One electron on the bare nuclei of C₂H₇NSi (SMILES C=C(N)[SiH3])

The 11 nuclei of C₂H₇NSi are fixed by this idealized Z-matrix, in bohr and degrees:
C1
C2 C1 2.55
N3 C2 2.6 C1 122
Si4 C2 3.6 C1 120 N3 180
H5 C1 2.05 C2 123 N3 180
H6 C1 2.05 C2 121 N3 0
H7 N3 1.9 C2 114 C1 −20
H8 N3 1.95 C2 114 C1 −150
H9 Si4 2.8 C2 110 C1 −80
H10 Si4 2.8 C2 109 C1 40
H11 Si4 2.8 C2 108 C1 155
One nonrelativistic electron in ℝ³ has H = −½Δ − Σ Zᵢ/rᵢ in atomic units. We enclose the deepest levels of this ion, C₂H₇NSi³⁹⁺.

Bounds are rounded outwards (lower ones down, upper ones up). Percentages come from the printed numbers.

Near a nucleus Z, the other 10 attract by Φ + U₁ + U₂ + …, where the multipole Uₗ has the angular mean square (Mₗrˡ)²/(2l+1), so M₁ is the field. Its 1s level should be near e = −Z²/2 − Φ. Distances are shown rounded, but all sums use them unrounded.
Si4: Φ = 6/5.35 + 6/3.6 + 7/5.34 + 1/5.64 + 1/7.28 + 1/7.01 + 1/5.41 + 3×1/2.8 ≈ 5.812, so e ≈ −103.812. The fields, 0.46 from C2, 0.25 from N3, 0.21 from C1, 0.13 from H9 and 6 more, combine to M₁ = 0.835; M₂ = 0.153 and M₃ = 0.072.

Cutting space into disjoint balls and their exterior, with Neumann conditions, lowers every level. For a nucleus alone in a ball of radius d, the slopes of hydrogen's regular s and p solutions at Zd give floors, in units of Z²: Si (d = 1) has its first two levels above −0.501×196 and −0.127×196; N (d = 0.7) has no level under −0.508×49; C (d = 0.7) has no level under −0.522×36; H (d = 0.6) has no level under −2.557. In N3's ball the others attract by at most Σ Z/(distance − 0.7) ≈ 6/3.80 + 6/1.9 + 14/4.64 + 1/5.69 + 1/4.30 + 1/1.2 + 1/1.25 + 1/6.21 + 1/6.68 + 1/5.10, which rounds up to 10.4. The exterior's potential is harmonic, so it is lowest on some ball's surface. For each ball, here are that attraction, the floors under its first two levels, and the floor under the potential on its surface.
ball | others | first | second | surface
C1 | 10.6 | −29.4 | – | −19.2
C2 | 13.7 | −32.5 | – | −22.3
N3 | 10.4 | −35.3 | – | −20.4
Si4 | 7.8 | −106.0 | −32.7 | −21.8
H8 (the worst H) | 12.3 | −14.9 | – | −14.0
So at most one level lies under ρ = −35.3, set by N3's first level, and the ground energy is at least −106, against −800 for the united atom. The balls tried give no ρ a full hartree above the 1s levels of C and N, so those aren't enclosed.

With that count, Temple's lower bound lies about σ²/(−35.3 − e) under the energy of a trial function with variance σ². A plain 1s has σ² ≈ M₁²/Z² + 9M₂²/2Z⁴ + 45M₃²/Z⁶. The factor 1 + Σ Uₗ(1/(lZ²) + r/((l+1)Z)), over l ≤ L, cancels those multipoles and gains about 9M₁²/4Z⁴ + 15M₂²/2Z⁶ + 525M₃²/8Z⁸.
Si4: σ² ≈ 0.835²/196 + 0.153²/8537 + 0.072²/167323 ≈ 0.0036, and with every remainder bounded it is at most 0.0036, costing 0.0036/68.5 = 5.3×10⁻⁵. Polarizing gains 4.1×10⁻⁵ + 2.3×10⁻⁸ + 2.3×10⁻¹⁰, and leaves σ² ≤ 3.1×10⁻⁶, 4.5×10⁻⁸, 1.3×10⁻⁸ for L = 1, 2, 3.

Temple's and Ritz's bounds take 0.1 s of interval arithmetic. The table has the level's enclosure without polarization, its widths before rounding as L grows, and the best enclosure.
level | near | L=0 | widths at L=1, 2, 3 | best | width/Φ
1 | Si4 | [−103.812278, −103.812225] | 4×10⁻⁸, 6×10⁻¹⁰, 2×10⁻¹⁰ | [−103.812266000, −103.812265999] | 2×10⁻⁸%

To more digits Si4's e is in [−103.8122252, −103.8122251], so level 1 lies between 4.07×10⁻⁵ and 4.09×10⁻⁵ below it. The balls' −106 was 2.1% too low.